The 5gπ level of FeH²⁶⁺ at R = 2 bohr

An electron in ℝ³ has H = −½Δ − 26/r_A − 1/r_B in atomic units, with A and B fixed 2 apart. In ξ = (r_A+r_B)/2 and η = (r_B−r_A)/2, 5gπ has axial angular momentum m = 1, no node in ξ and 3 nodes in η. We enclose the 5gπ eigenvalue E.

Bounds are rounded outwards (lower ones down, upper ones up). Gaps and percentages come from the printed numbers, unless stated otherwise.

At R = 0 the level is the 5g state of charge 27, at −729/50. 2pπ, 3dπ, 4fπ and 5gπ never cross, so at large R they end at −169/2 (n = 2 on A), −338/9 (n = 3 on A), −169/8 (n = 4 on A) and −338/25 (n = 5 on A), 5gπ with parabolic numbers n₁ = 0, n₂ = 3. The multipole series −338/25 − 1/R − 45/(52R²) − 375/(676R³) estimates −14.306, without proof.

With E = −(1/2)p², 2r_Ar_B(H−E) splits into
X = −∂(ξ²−1)∂ + 1/(ξ²−1) + p²(ξ²−1) − 54ξ on ξ > 1 and Y = −∂(1−η²)∂ + 1/(1−η²) + p²(1−η²) − 50η on |η| < 1.
Let α be X's lowest eigenvalue, and β Y's fourth. Both grow with p, and they cancel at the p of 5gπ. So any p and λ with α ≥ λ ≥ −β prove E ≥ −(1/2)p², and the reverse inequalities prove the reverse.

For a lower bound take p = 5.38 and λ = −42, and put ν = 54/2p = 1350/269 and x = 10.76(ξ−1). Expand in Laguerre functions, f = √x e^(−x/2) Σ cₖLₖ⁽¹⁾(x), whose squared norms go as the binomials C(k+1,1). X is the diagonal 21.52(k+1) − ν(ν−1) − 54, plus D†D with D = x d/dx + x/2 − 1081/269, minus 5.38/(x+21.52). D†D is a sum of squares that link neighbouring k. The last term is −1/4 plus more squares, since f²x/(x+21.52) is the minimum of (f−d)² + xd²/21.52 over a second series d with coefficients dₖ. Dropping the squares that reach k ≥ 3 can only lower X + 42. It leaves a diagonal tail ≥ 53.6 and this form, exact in the proof and rounded here:
−10.90c₀² + 21.24c₁² + 96.43c₂² + (3.519c₀ + 2c₁)² + 2(2.519c₁ + 3c₂)² + 0.25(c₀ − d₀)² + 0.5(c₁ − d₁)² + 0.75(c₂ − d₂)² + 0.02323(d₀ − d₁)² + 0.06970(d₁ − d₂)².
Gaussian elimination, here and below on the exact form, gives the pivots 0.273 (d₀), 1.50 (c₀), 0.591 (d₁), 5.23 (c₁), 0.811 (d₂), 71.1 (c₂). Each negative one counts an eigenvalue under λ, and with no negative pivot, α ≥ −42.

On series Σ (2l+1)uₗPₗ⁽¹⁾(η) of associated Legendre functions, Y − 42 has the form Σ C(l+1,2)[(2l+1)(l²+l−92)uₗ² + 50(l+2)(uₗ−uₗ₊₁)² + 28.9444(l+2)(l+3)(uₗ−uₗ₊₂)²/(2l+3)]. Dropping the squares that reach l ≥ 12 leaves a tail ≥ 64 and this symmetric 11×11 band matrix:
l | diagonal | to l+1 | to l+2 | pivot
1 | −50.53 | −150 | −69.47 | −50.5
2 | −291.9 | −600 | −248.1 | 153
3 | −611.6 | −1500 | −578.9 | −1527
4 | −626.8 | −3000 | −1105 | 1962
5 | 469.1 | −5250 | −1870 | −1756
6 | 4023 | −8400 | −2918 | 27338
7 | 12041 | −12600 | −4291 | 13951
8 | 27310 | −18000 | −6033 | 15329
9 | 53518 | −24750 | −8187 | 20841
10 | 84573 | −33000 | – | 28742
11 | 101907 | – | – | 24710
With 3 negative pivots, β ≥ 42 and E ≥ −(1/2)(5.38)² ≥ −14.48.

For an upper bound keep every square, but set the coefficients with k ≥ 3 or l ≥ 12 to zero, which can only raise α and β. At p = 5.33, λ = −42.1 and ν = 2700/533, X + 42.1 gives
−11.43c₀² + 19.79c₁² + 93.64c₂² + (3.566c₀ + 2c₁)² + 2(2.566c₁ + 3c₂)² + 3(1.566c₂)² + 0.25(c₀ − d₀)² + 0.5(c₁ − d₁)² + 0.75(c₂ − d₂)² + 0.02345(d₀ − d₁)² + 0.07036(d₁ − d₂)² + 0.1407d₂²,
which is about −1.3 at (d₀, c₀, d₁, c₁, d₂, c₂) = (4, 5, −1, −1, 0, 0), so α < −42.1. Y − 42.1 gives Σ C(l+1,2)[(2l+1)(l²+l−92.1)uₗ² + 50(l+2)(uₗ−uₗ₊₁)² + 28.4089(l+2)(l+3)(uₗ−uₗ₊₂)²/(2l+3)]:
l | diagonal | to l+1 | to l+2 | pivot
1 | −52.12 | −150 | −68.18 | −52.1
2 | −298.0 | −600 | −243.5 | 134
3 | −627.8 | −1500 | −568.2 | −1758
4 | −660.8 | −3000 | −1085 | 1738
5 | 407.3 | −5250 | −1836 | −2393
6 | 3921 | −8400 | −2864 | 21840
7 | 11885 | −12600 | −4211 | 12799
8 | 27083 | −18000 | −5921 | 13442
9 | 53201 | −24750 | −8036 | 14863
10 | 94943 | −33000 | – | 11939
11 | 158154 | – | – | −69969
With 4 negative pivots, β < 42.1 and E < −14.20.

Keeping N Laguerre and L Legendre terms, and tuning p, gives these bounds on E. The spreads are the distances between the two bounds on α, and on β, at the true p.
N | L | α spread | β spread | lower | upper | gap/(−E) | time
0 | 0 | – | – | −224 | none | – | 6 ms
2 | 5 | 0.6 | 49 | −41.6 | −9.6 | 224% | 10 ms
2 | 7 | 0.6 | 25 | −24.4 | −12.5 | 83% | 10 ms
2 | 9 | 0.6 | 4 | −15.9 | −13.9 | 14% | 9 ms
3 | 11 | 0.005 | 0.3 | −14.38 | −14.26 | 0.84% | 9 ms
3 | 13 | 0.005 | 0.004 | −14.2824 | −14.2793 | 0.022% | 10 ms
4 | 15 | 4×10⁻⁶ | 2×10⁻⁵ | −14.2797497 | −14.2797398 | 6.9×10⁻⁵% | 60 ms
5 | 17 | 2×10⁻⁹ | 7×10⁻⁸ | −14.279740701 | −14.279740676 | 1.8×10⁻⁷% | 10 ms
The first row, with no squares, solves 4p + 27/p − 729/p² = 84.25. With long cuts but one whole group of squares omitted, the bound is −47.4 without 50(1−η) (232% too low), −42.5 without p²(1−η²) (198% too low), −17.5 without D†D (23% too low) and −14.290 without the differences of the dₖ (0.072% too low). The estimate −14.306 was 0.18% too low.

Uncertified, the eigenfunctions of X and Y for 5gπ have ⟨ξ⟩ = 1.276, ⟨ξ²⟩ = 1.664, ⟨η⟩ = 0.184 and ⟨η²⟩ = 0.249. So ⟨1/r_A⟩ = (1.276 + 0.184)/(1.664 − 0.249) = 1.03, ⟨1/r_B⟩ = (1.276 − 0.184)/(1.664 − 0.249) = 0.772. Their unrounded values give ⟨−½Δ⟩ = 13.3 and, by the virial theorem, dE/dR = 0.48.

Stretching FeH²⁶⁺ in 5gπ, cuts that reach a gap of 0.01% before rounding give:
R | p | N | L | E
1 | 2.7 | 4 | 10 | [−14.787, −14.785]
2 | 5.3 | 4 | 13 | [−14.282, −14.279]
3 | 7.9 | 3 | 16 | [−13.970, −13.968]
5 | 13 | 3 | 20 | [−13.760, −13.758]
8 | 21 | 3 | 25 | [−13.661, −13.659]
15 | 39 | 2 | 35 | [−13.592, −13.590]
At R = 1 the level is below both its limits, so neither −729/50 nor −338/25 bounds it from below.